Testing a 2-RDM bound against second-order perturbation theory: 10 electrons in 8 orbitals of cyclopentadienone with its O–C2 bond stretched to 1.40 Å

Cyclopentadienone (C₅H₄O, SMILES O=C1C=CC=C1, with its heavy atoms numbered from the left), with its O–C2 bond stretched from 1.20 to 1.40 Å. It lies in the yz plane. Bond lengths in Å: C5–C6 1.33. We keep 10 electrons in 8 localized RHF/6-31G orbitals, and freeze the other 32. Filled in the mean field: 1 = s(O), 2 = σ(O–C2), 3 = πx(C5–C6), 4 = py(O), 5 = πx(O–C2). Empty: 6 = πx*(O–C2), 7 = πx*(C5–C6), 8 = σ*(O–C2).

H = Σ h_pq E_pq + ½ Σ (pq|rs)(E_pq E_rs − δ_qr E_ps), where E_pq = a_p†a_q + b_p†b_q, and a and b annihilate up and down electrons. Our bounds are for this finite model, defined by these rounded integrals, with h_pq = h_qp, (pq|rs) = (qp|rs) = (rs|pq) and all others zero. Repulsion integrals under 15 were replaced by their mean field. All energies are in millihartree.
h11 = −5614, h22 = −5515, h33 = −2383, h44 = −5203, h55 = −4647, h66 = −3849, h77 = −2079, h88 = −4356, h12 = −438, h18 = −105, h28 = −809, h35 = −80, h36 = 214, h37 = 230, h56 = −805, h57 = −340, h67 = −239
(11|11) = 860, (11|22) = 553, (11|33) = 162, (11|44) = 730, (11|55) = 581, (11|66) = 441, (11|77) = 167, (11|88) = 553, (22|22) = 788, (22|33) = 214, (22|44) = 613, (22|55) = 564, (22|66) = 528, (22|77) = 213, (22|88) = 710, (33|33) = 441, (33|44) = 176, (33|55) = 203, (33|66) = 251, (33|77) = 454, (33|88) = 224, (44|44) = 759, (44|55) = 562, (44|66) = 443, (44|77) = 180, (44|88) = 580, (55|55) = 537, (55|66) = 471, (55|77) = 204, (55|88) = 539, (66|66) = 531, (66|77) = 246, (66|88) = 536, (77|77) = 494, (77|88) = 222, (88|88) = 689
(12|12) = 29, (14|14) = 126, (15|15) = 83, (16|16) = 47, (18|18) = 53, (24|24) = 50, (25|25) = 53, (26|26) = 25, (28|28) = 190, (36|36) = 15, (37|37) = 134, (45|45) = 26, (48|48) = 28, (56|56) = 148, (58|58) = 27, (68|68) = 38
(11|18) = −64, (11|28) = 178, (11|36) = −25, (11|37) = −25, (11|56) = 207, (11|57) = 62, (11|67) = 35, (22|12) = 47, (22|18) = 74, (22|28) = 67, (22|35) = 22, (22|36) = −40, (22|37) = −35, (22|56) = 57, (22|57) = 49, (22|67) = 15, (33|18) = 16, (33|28) = −32, (33|36) = 32, (33|56) = −43, (33|57) = −30, (33|67) = −16, (44|12) = 41, (44|28) = 171, (44|36) = −26, (44|37) = −28, (44|56) = 168, (44|57) = 56, (44|67) = 30, (55|12) = 29, (55|18) = 23, (55|28) = 85, (55|36) = −32, (55|37) = −27, (55|56) = 102, (55|57) = 47, (55|67) = 22, (66|18) = 40, (66|28) = −25, (66|35) = 26, (66|36) = −43, (66|37) = −39, (66|56) = −22, (66|57) = 29, (77|18) = 15, (77|28) = −27, (77|36) = 36, (77|56) = −36, (77|57) = −34, (77|67) = −15, (88|12) = 27, (88|18) = 57, (88|28) = 45, (88|35) = 22, (88|36) = −41, (88|37) = −36, (88|56) = 41, (88|57) = 44
(12|18) = 30, (12|28) = 33, (12|56) = 18, (14|24) = 46, (14|48) = 24, (15|16) = 61, (15|25) = 33, (16|25) = 28, (16|68) = 17, (18|56) = −22, (24|48) = 30, (25|68) = 38, (26|58) = 24, (28|56) = 131, (28|57) = 19, (28|67) = 19, (35|37) = −19, (37|67) = 22, (45|46) = 17, (56|57) = 24, (56|67) = 20

To see why a bound on the energy E of the lowest singlet is loose, we weaken the correlation. Let F = Σ ε_p n_p, where ε is the diagonal of the Fock matrix, and replace H by F + λ(H − F). Does the bound get the energy right to second order in λ, and which conditions make it do so? The variational 2-RDM (two-electron reduced density matrix) lower bound, or bootstrap, is a semidefinite program. Its unknowns are the one- and two-body moments (expectation values), and it minimizes ⟨H⟩ under conditions that the true state meets. The moments that it finds, the minimizer, need not be those of any state. They can be taken real, and averaged over spin rotations and the changes of orbitals' signs that leave H unchanged. We start with the sum rules ⟨N⟩ = 10, ⟨E_pq N⟩ = 10⟨E_pq⟩ and ⟨S²⟩ = 0, and with ⟨O†O⟩ ≥ 0 for every O that removes two electrons (the P condition), adds two (Q) or moves one (G). At each step we try further conditions, shortlist them by their results, and from that list keep the cheapest that gains at least nine tenths as much as the best, as λ → 0 when we aim at weak coupling and otherwise at λ = 1.

For orbital 1, say, α1 = a1†a1, β1 = b1†b1, α1′ = 1 − α1, n1 = E11, m1 = 2 − n1, S1 is its spin, and z1, s1 and d1 project on zero, single and double occupation. A configuration lists the number of electrons in each orbital. The upper bound comes from a trial state, here the lowest singlet eigenvector, at −26750.173. Its main configurations, with their weights rounded down, are 22222000 89.2%, 22022020 3.2%, 22220200 3.1%, 21221101 1.6%, 22221100 0.65%, 20222002 0.57%. Numbers are computed in floating point unless they are called proved. Proved bounds are rounded outwards. Unproved energies and gains can be off by 1 in their last digit, as we round them so that they add up. Working uses the printed numbers, an expectation value given without working uses the unrounded moments, and a 0 may be a small number rounded.

The ε_p = h_pp + Σ_i [2(pp|ii) − (pi|pi)], summed over filled i, are −940, −971, −432, −484, −452, 184, 223 and 558. The mean-field determinant has ⟨H⟩ = −26641.
Second-order perturbation theory lowers the energy by λ² times the sum over excitations of a squared matrix element divided by the rise in F. That is 4(24² − 24·131 + 131²)/2165 ≈ 26.96 for 25→68, 148²/1272 ≈ 17.22 for 55→66, 134²/1310 ≈ 13.71 for 33→77, 190²/3058 ≈ 11.81 for 22→88, 47²/2248 ≈ 0.98 for 11→66, 53²/2996 ≈ 0.94 for 11→88, 4·22²/2134 ≈ 0.91 for 15→68, 2·24²/1311 ≈ 0.88 for 55→67 and 1.88 for the rest, which add up to 75.29.

At λ = 1, ½ and ¼, the lowest singlet's energy less the determinant's, divided by λ², is −109.173, −86.951 and −80.271. The gaps that P, Q and G leave, divided by λ², are 6.472, 2.281 and 1.463. Their limit as λ → 0 comes from another semidefinite program, for the first- and second-order changes in the moments, and is 1.230. It isn't zero, so P, Q and G get even the second-order energy wrong.

Step 1. We aim at weak coupling, and look at λ = ¼, with the lowest eigenvector there as the trial state. We show a few of the moments, rounded, in units of 10⁻⁵. We mostly pick ones that differ a lot from the trial state's, or that a test below depends on.
moment | meaning | trial state | minimizer
z1 | s(O) empty | 5 | 7
z4 | py(O) empty | 1 | 2
m3n6 | holes in πx(C5–C6) times electrons in πx*(O–C2) | 4 | 65
n6n7 | electrons in πx*(O–C2) times electrons in πx*(C5–C6) | 7 | 66
S1·S8 | spin correlation of s(O) and σ*(O–C2) | −3 | −4
E62E85 | electrons from σ(O–C2) to πx*(O–C2) and from πx(O–C2) to σ*(O–C2) | 1814 | 1535
E65E75 | electrons from πx(O–C2) to πx*(O–C2) and from πx(O–C2) to πx*(C5–C6) | −1090 | −1560
Against the trial state, the minimizer changes the terms of H that move no electrons by +0.119. Among the others, it saves most on moving two electrons from πx(O–C2) to πx*(O–C2) and πx*(C5–C6) (−0.056), then two electrons from σ(O–C2) and πx(O–C2) to πx*(O–C2) and σ*(O–C2) (−0.045), then a pair from σ(O–C2) to σ*(O–C2) (−0.039).
With K = n6 + n7 + n8 electrons excited, ⟨K(K − 1)⟩/⟨K⟩ would be 1 for double excitations alone. It is 1.00 in the trial state and 1.38 in the minimizer, whose excitations come in larger bunches.

To leading order, a double excitation's probability is the square of its amplitude, the moment that moves two electrons from given filled to given empty spin orbitals. So the sum of those squares, divided by half the number of excited electrons, should be at most 1 to that order. It is 0.997 in the trial state and 1.024 in the minimizer, which gets more amplitude than it pays for in excited electrons.

To find the numbered tests, we scan thousands of simple inequalities at the minimizer, and pick a few that it breaks, favouring short ones with a large estimated gain.

(1) Let T = S1 + S4 + S8, the spin of s(O), py(O) and σ*(O–C2), and X = s8 − s1 − s4. If just 8 is singly occupied, X = 1 and a spin is left over, so T² ≥ ¾. Otherwise X ≤ 0. So T² ≥ ¾X.
⟨T² − ¾X⟩ = ⟨(3/2) s1 + (3/2) s4 + 2 S1·S4 + 2 S1·S8 + 2 S4·S8⟩ = (3/2)(3) + (3/2)(0) + 2(0) + 2(−4) + 2(0) = −3.5, which is impossible. The trial state gives 0.2.

(2) An odd number of electrons in σ*(O–C2) leaves a net spin. With Y = n8 − 1 and T = 2 S1 + S8, Y + 2Tz is odd, so its square is at least 1, and averaging over rotations gives 3Y² + 4T² ≥ 3.
⟨Y²⟩ = ⟨1 − n8 + 2 d8⟩ = 100000 − 150 + 2(35) = 99920
⟨T²⟩ = ⟨3 s1 + ¾ s8 + 4 S1·S8⟩ = 3(3) + ¾(81) + 4(−4) ≈ 54
⟨3Y² + 4T² − 3⟩ = 3(99920) + 4(54) − 300000 = −24, which is impossible. The trial state gives 1.3.

Erdahl's T1 condition is ⟨O†O + OO†⟩ ≥ 0 for any sum O of products of three annihilators. The three-body terms cancel. T2 is like T1, but for products of a creator followed by two annihilators. T2′ extends T2 by letting each of its two squares add its own single annihilators, on any of the same orbitals, to O. Braces limit O to some orbitals. Three sets in braces give the orbitals for each of O's three factors. Doublet or quartet limits O to that spin.
A condition's cost is its number of Lagrange multipliers: one for an equation or inequality, and r(r + 1)/2 for each spin block with r rows, which makes 6304 for P, Q and G.
Several candidates are chosen in advance, with each factor on all the filled or all the empty orbitals. They include two blocks of T2′ that we already expect, together, to get the second order right. To search for good orbitals for another condition, we estimate the gains of many choices at the λ that we look at, solve with up to three of the most promising, and list the best at that λ. Other candidates may just take the orbitals of a numbered test. In all we solve with 17 conditions, and list 13.
condition | cost | gap/λ² at 1 | at ½ | at ¼ | as λ → 0
(2) alone | 1 | 6.472 | 2.219 | 1.373 | 1.121
(1) for every choice of orbitals | 168 | 6.451 | 2.225 | 1.384 | 1.135
quartet T1 | 1596 | 5.798 | 2.062 | 1.345 | 1.148
T2′ on {1,2,3,4,5}†{6,7,8}{6,7,8} | 2011 | 6.227 | 1.894 | 0.958 | 0.607
T1 on {1,2,4,5,6,8} | 2695 | 5.405 | 1.710 | 1.042 | 0.872
T2 on {6,7,8}†{1,2,3,4,5}{1,2,3,4,5} | 3315 | 6.472 | 2.281 | 1.463 | 1.230
T2′ on {1,6,8}†{1,3,8}{2,5,6,8} | 3882 | 5.755 | 1.767 | 1.040 | 0.841
quartet T2 on {1,2,5,6,7,8} | 4095 | 3.935 | 0.805 | 0.283 | 0.081
T2 on {1,2,3,5,6,7,8}†{5,8}{2,5,6,8} | 4200 | 5.245 | 1.690 | 1.088 | 0.871
T2′ on {6,7,8}†{1,2,3,4,5}{1,2,3,4,5} | 4651 | 6.055 | 1.781 | 0.835 | 0.356
T2 on {6,7,8}†{1,2,3,4,5}{6,7,8} | 5130 | 5.456 | 1.802 | 1.111 | 0.916
T2′ on {1,2,3,4,5}†{6,7,8}{6,7,8} plus T2′ on {6,7,8}†{1,2,3,4,5}{1,2,3,4,5} | 6662 | 5.852 | 1.500 | 0.564 | 0.000
T2 on {1,2,3,4,5}†{1,2,3,4,5}{6,7,8} | 14175 | 5.913 | 1.707 | 0.859 | 0.630
The cheapest that gets the second order right, to these digits, is T2′ on {1,2,3,4,5}†{6,7,8}{6,7,8} plus T2′ on {6,7,8}†{1,2,3,4,5}{1,2,3,4,5}. We keep quartet T2 on {1,2,5,6,7,8}.

Step 2. We aim at weak coupling, and look at λ = ¼, with the lowest eigenvector there as the trial state. The unit is now 10⁻⁶.
moment | meaning | trial state | minimizer
m3m5 | holes in πx(C5–C6) times holes in πx(O–C2) | 5 | 336
m3n6 | holes in πx(C5–C6) times electrons in πx*(O–C2) | 43 | 385
m3n7 | holes in πx(C5–C6) times electrons in πx*(C5–C6) | 3353 | 3393
E62E85 | electrons from σ(O–C2) to πx*(O–C2) and from πx(O–C2) to σ*(O–C2) | 18140 | 17907
E65E75 | electrons from πx(O–C2) to πx*(O–C2) and from πx(O–C2) to πx*(C5–C6) | −10897 | −11792
⟨K(K − 1)⟩/⟨K⟩ is 1.22, against 1.00 in the trial state.

The ratio of squared amplitudes to excited pairs is now 0.999.

(3) An odd number of electrons in πx(C5–C6), πx*(O–C2) and πx*(C5–C6) leaves a net spin. With Y = m3 − n6 − n7 + 1 and T = S3 + S6 + S7, Y + 2Tz is odd, so 3Y² + 4T² ≥ 3.
⟨Y²⟩ = ⟨1 + 3 m3 − n6 − n7 + 2 z3 + 2 d6 + 2 d7 − 2 m3n6 − 2 m3n7 + 2 n6n7⟩ = 1000000 + 3(1710) − 3002 − 1776 + 2(855) + 2(1027) + 2(842) − 2(385) − 2(3393) + 2(405) = 999054
⟨T²⟩ = ⟨¾ s3 + ¾ s6 + ¾ s7 + 2 S3·S6 + 2 S3·S7 + 2 S6·S7⟩ = ¾(0) + ¾(947) + ¾(93) + 2(0) + 2(0) + 2(−52) = 676
⟨3Y² + 4T² − 3⟩ = 3(999054) + 4(676) − 3000000 = −134, which is impossible. The trial state gives 0.1.

(4) This tests the amplitude for moving an electron from πx*(O–C2) to πx*(C5–C6) with the T1 operators u = a3a7b7, v = a3a6b7 and w = a3a6b6, writing (u,v) for ⟨u†v + vu†⟩.
(u,u) = ⟨α3α7β7 + α3′α7′β7′⟩ = ⟨½ m3 + d7 − ½ m3n7⟩ = ½(1710) + 842 − ½(3393) = 0.5
(v,v) = ⟨α3α6β7 + α3′α6′β7′⟩ = ⟨½ m3 − ¼ m3n6 − ¼ m3n7 + ¼ n6n7 + ⅓ S3·S6 − ⅓ S3·S7 − ⅓ S6·S7⟩ = ½(1710) − ¼(385) − ¼(3393) + ¼(405) + ⅓(0) − ⅓(0) − ⅓(−52) ≈ 29.1
(w,w) = ⟨α3α6β6 + α3′α6′β6′⟩ = ⟨½ m3 + d6 − ½ m3n6⟩ = ½(1710) + 1027 − ½(385) = 1689.5
(u,v) = ⟨−a7†a6α3′ + a7†a6β7⟩ = ⟨½ E76n7 − ⅙ E76m3 − ⅙ E73E36⟩ = ½(14) − ⅙(85) − ⅙(42) ≈ −14.2
(u,w) = ⟨a7†b7†b6a6⟩ = ⟨½ E76²⟩ = ½(141) = 70.5
(v,w) = ⟨−b7†b6α3′ + b7†b6α6⟩ = ⟨½ n6E76 − ⅓ E76m3 + ⅙ E73E36⟩ = ½(373) − ⅓(85) + ⅙(42) ≈ 165
For O = 9u + 6v − w, (O,O) = 81(0.5) + 36(29.1) + 1689.5 + 108(−14.2) − 18(70.5) − 12(165) = −2005, which is impossible. The trial state gives 75.

We can ask that a few orbitals have a positive reduced density matrix, with only the electron numbers and spins that the other orbitals can complete. Its higher moments are new unknowns, shared with any other condition on those orbitals.
We solve with 11 conditions, and list 10.
condition | cost | gap/λ² at 1 | at ½ | at ¼ | as λ → 0
(3) for every choice of orbitals | 56 | 3.904 | 0.792 | 0.274 | 0.081
density matrix of {3,6,7} | 105 | 3.377 | 0.594 | 0.190 | 0.079
density matrices of {1,3,6,7} and {2,3,6,7} | 1804 | 3.299 | 0.567 | 0.172 | 0.075
T2′ on {1,2,3,4,5}†{6,7,8}{6,7,8} | 2011 | 3.827 | 0.785 | 0.267 | 0.029
T2 on {6,7,8}†{1,2,3,4,5}{6,7,8} | 5130 | 3.909 | 0.794 | 0.278 | 0.080
T2′ on {1,2,3,5,6,7}†{3,6,7}{1,3,6,7} | 5919 | 3.254 | 0.573 | 0.181 | 0.079
doublet T1 on {1,2,3,5,6,7,8} | 6328 | 2.755 | 0.500 | 0.163 | 0.070
T2 on {1,3,5,6,7}†{3,6,7}{1,3,5,6,7} | 6600 | 3.137 | 0.593 | 0.202 | 0.078
T2′ on {1,2,3,4,5}†{6,7,8}{6,7,8} plus T2′ on {6,7,8}†{1,2,3,4,5}{1,2,3,4,5} | 6662 | 3.827 | 0.783 | 0.256 | 0.000
T2 on {1,2,3,4,5}†{1,2,3,4,5}{6,7,8} | 14175 | 3.781 | 0.773 | 0.275 | 0.081
The cheapest that gets the second order right, to these digits, is T2′ on {1,2,3,4,5}†{6,7,8}{6,7,8} plus T2′ on {6,7,8}†{1,2,3,4,5}{1,2,3,4,5}. We keep T2′ on {1,2,3,4,5}†{6,7,8}{6,7,8} plus T2′ on {6,7,8}†{1,2,3,4,5}{1,2,3,4,5}.

Step 3. We aim at full strength, and look at λ = 1. The unit is now 10⁻⁴.
moment | meaning | trial state | minimizer
z3 | πx(C5–C6) empty | 354 | 367
m3n6 | holes in πx(C5–C6) times electrons in πx*(O–C2) | 88 | 249
m3n8 | holes in πx(C5–C6) times electrons in σ*(O–C2) | 27 | 170
n7n8 | electrons in πx*(C5–C6) times electrons in σ*(O–C2) | 33 | 193
E82E65 | electrons from σ(O–C2) to σ*(O–C2) and from πx(O–C2) to πx*(O–C2) | −2327 | −2485
Against the trial state, the minimizer changes the terms of H that move no electrons by +10.26. Among the others, it saves most on moving two electrons from σ(O–C2) and πx(O–C2) to πx*(O–C2) and σ*(O–C2) (−4.07), then an electron from s(O) to σ(O–C2) (−1.22).
⟨K(K − 1)⟩/⟨K⟩ is 1.37, against 1.10 in the trial state.

(5) An odd number of electrons in πx(C5–C6), πx*(O–C2) and πx*(C5–C6) leaves a net spin. With Y = m3 − n6 − n7 + 1 and T = S3 + 2 S4 + S6 + S7, Y + 2Tz is odd, so 3Y² + 4T² ≥ 3.
⟨Y²⟩ = ⟨1 + 3 m3 − n6 − n7 + 2 z3 + 2 d6 + 2 d7 − 2 m3n6 − 2 m3n7 + 2 n6n7⟩ = 10000 + 3(745) − 1121 − 791 + 2(367) + 2(394) + 2(358) − 2(249) − 2(1449) + 2(250) = 9665
⟨T²⟩ = ⟨¾ s3 + 3 s4 + ¾ s6 + ¾ s7 + 4 S3·S4 + 2 S3·S6 + 2 S3·S7 + 4 S4·S6 + 4 S4·S7 + 2 S6·S7⟩ = ¾(12) + 3(2) + ¾(334) + ¾(75) + 4(2) + 2(−1) + 2(1) + 4(−5) + 4(1) + 2(−43) ≈ 228
⟨3Y² + 4T² − 3⟩ = 3(9665) + 4(228) − 30000 = −93, which is impossible. The trial state gives 1.

(6) This tests the amplitude for moving two electrons from πx(O–C2) and πx*(O–C2) to πx(C5–C6) and πx*(C5–C6) with the T2 operators u = b3†a3a5, v = b3†a3a7 and w = b6†a3a7.
(u,u) = ⟨α3β3′α5 + α3′β3α5′⟩ = ⟨½ m3 − z3 + ⅔ S3·S5⟩ = ½(745) − 367 + ⅔(−5) ≈ 2.2
(v,v) = ⟨α3β3′α7 + α3′β3α7′⟩ = ⟨½ m3 − z3 + ⅔ S3·S7⟩ = ½(745) − 367 + ⅔(1) ≈ 6.2
(w,w) = ⟨α3β6′α7 + α3′β6α7′⟩ = ⟨½ n7 + ¼ m3n6 − ¼ m3n7 − ¼ n6n7 + ⅓ S3·S6 + ⅓ S3·S7 + ⅓ S6·S7⟩ = ½(791) + ¼(249) − ¼(1449) − ¼(250) + ⅓(−1) + ⅓(1) + ⅓(−43) ≈ 18.7
(u,v) = ⟨−a7†a5α3′ + a7†a5β3′⟩ = ⟨⅙ E75m3 − ⅓ E73E35⟩ = ⅙(−18) − ⅓(2) ≈ −3.7
(u,w) = ⟨−a7†b3†b6a5⟩ = ⟨−⅙ E35E76 − ⅓ E75E36⟩ = −⅙(2) − ⅓(−36) ≈ 11.7
(v,w) = ⟨b6†b3α3′ − b6†b3α7⟩ = ⟨½ E63m3 − ⅓ E63n7 − ⅙ E73E67⟩ = ½(−5) − ⅓(−62) − ⅙(41) ≈ 11.3
For O = 3u + 2v − 2w, (O,O) = 9(2.2) + 4(6.2) + 4(18.7) + 12(−3.7) − 12(11.7) − 8(11.3) ≈ −156, which is impossible. The trial state gives 52.

We solve with 9 conditions, and list 8.
condition | cost | gap/λ² at 1 | at ½ | at ¼ | as λ → 0
(5) alone | 1 | 3.800 | 0.775 | 0.254 | 0.000
T1 on {1,2,3,4,5}{6,7,8}{6,7,8} | 1155 | 3.648 | 0.727 | 0.233 | 0.000
T2 on {3,5,6,7} | 2380 | 3.134 | 0.599 | 0.190 | 0.000
T1 on {1,2,3,4,5}{1,2,3,4,5}{6,7,8} | 3315 | 3.792 | 0.777 | 0.253 | 0.000
T2 on {6,7,8}†{1,2,3,4,5}{6,7,8} | 5130 | 3.802 | 0.772 | 0.250 | 0.000
T1 on {1,2,3,5,6,7,8} | 6958 | 2.694 | 0.491 | 0.147 | 0.000
T2′ on {2,3,5,6,7}†{3,6,7}{2,3,5,6,7} | 7705 | 2.907 | 0.511 | 0.152 | 0.000
T2′ on {2,3,5,6,7} | 10455 | 2.864 | 0.505 | 0.150 | 0.000
We keep T1 on {1,2,3,5,6,7,8}.

Step 4. We aim at full strength, and look at λ = 1. The unit is now 10⁻⁵.
moment | meaning | trial state | minimizer
z4 | py(O) empty | 36 | 105
m3n8 | holes in πx(C5–C6) times electrons in σ*(O–C2) | 267 | 1580
n7n8 | electrons in πx*(C5–C6) times electrons in σ*(O–C2) | 331 | 1704
S4·S6 | spin correlation of py(O) and πx*(O–C2) | 0 | −47
E82E65 | electrons from σ(O–C2) to σ*(O–C2) and from πx(O–C2) to πx*(O–C2) | −23273 | −24708
Against the trial state, the minimizer changes the terms of H that move no electrons by +7.51. Among the others, it saves most on moving two electrons from σ(O–C2) and πx(O–C2) to πx*(O–C2) and σ*(O–C2) (−3.59), then a pair from σ(O–C2) to σ*(O–C2) (−1.10).
⟨K(K − 1)⟩/⟨K⟩ is 1.29, against 1.10 in the trial state.

(7) W = S4·S6 − S2·S4 vanishes unless py(O) has an unpaired electron. If only orbital 6 has one too, W ≥ −¾, and if only 2 has, W ≥ −¼. If both have, W is 0 in the quartet and ±½√3 in the doublets. So, rounding down, W ≥ −⅞ s4.
⟨⅞ s4 + S4·S6 − S2·S4⟩ = ⅞(14) + (−47) − 16 ≈ −51, which is impossible. The trial state gives 0.

(8) The spin of py(O) can't pair fully with πx*(O–C2) and πx*(C5–C6) at once. They have spin j ≤ 1, and its product with a spin ½ is at least −(j + 1)/2. So S4·(S6 + S7) ≥ −s4.
⟨s4 + S4·S6 + S4·S7⟩ = 14 + (−47) + (−3) = −36, which is impossible. The trial state gives 0.

condition | cost | gap/λ² at 1 | at ½ | at ¼ | as λ → 0
(7) alone | 1 | 2.676 | 0.491 | 0.147 | 0.000
density matrix of {4,6,7} | 105 | 2.668 | 0.491 | 0.146 | 0.000
T1 on {1,2,3,4,5}{1,2,3,4,5}{6,7,8} | 3315 | 2.694 | 0.491 | 0.147 | 0.000
T2 on {1,2,5,6,8} | 9150 | 2.570 | 0.481 | 0.144 | 0.000
T2′ on {1,2,5,6,8} | 10455 | 2.408 | 0.459 | 0.133 | 0.000
T2 on {1,2,3,4,5}†{1,2,3,4,5}{6,7,8} | 14175 | 2.662 | 0.484 | 0.144 | 0.000
all of T1 | 15792 | 2.434 | 0.437 | 0.120 | 0.000
We keep T2′ on {1,2,5,6,8}.

At λ = 1 the gap is now 2.408, and the error in the second-order energy has gone from 1.230 to 0.000. Leaving out each addition in turn would lose 0.053, 0.007, 1.086 and 0.286 at λ = 1. For comparison, P, Q and G would leave 3.241 with all of T1 at a cost of 15792, or 0.369 with all of T2′ at a cost of 164856.

For the conditions that we kept, the Lagrange multipliers write H as a constant plus terms with nonnegative expectation values (a sum-of-squares certificate, too long to print). Rounding them and the trial state, checking in exact arithmetic and rounding the result outwards proves −26752.581 ≤ E ≤ −26750.172.
Evaluating the certificate in the trial state shows where the remaining gap is, rounded so as to add up: 0.172 in P, 0.291 in Q, 1.212 in G, 0.091 in quartet T2 on {1,2,5,6,7,8}, 0.028 in T2′ on {1,2,3,4,5}†{6,7,8}{6,7,8} plus T2′ on {6,7,8}†{1,2,3,4,5}{1,2,3,4,5}, 0.343 in T1 on {1,2,3,5,6,7,8} and 0.271 in T2′ on {1,2,5,6,8}.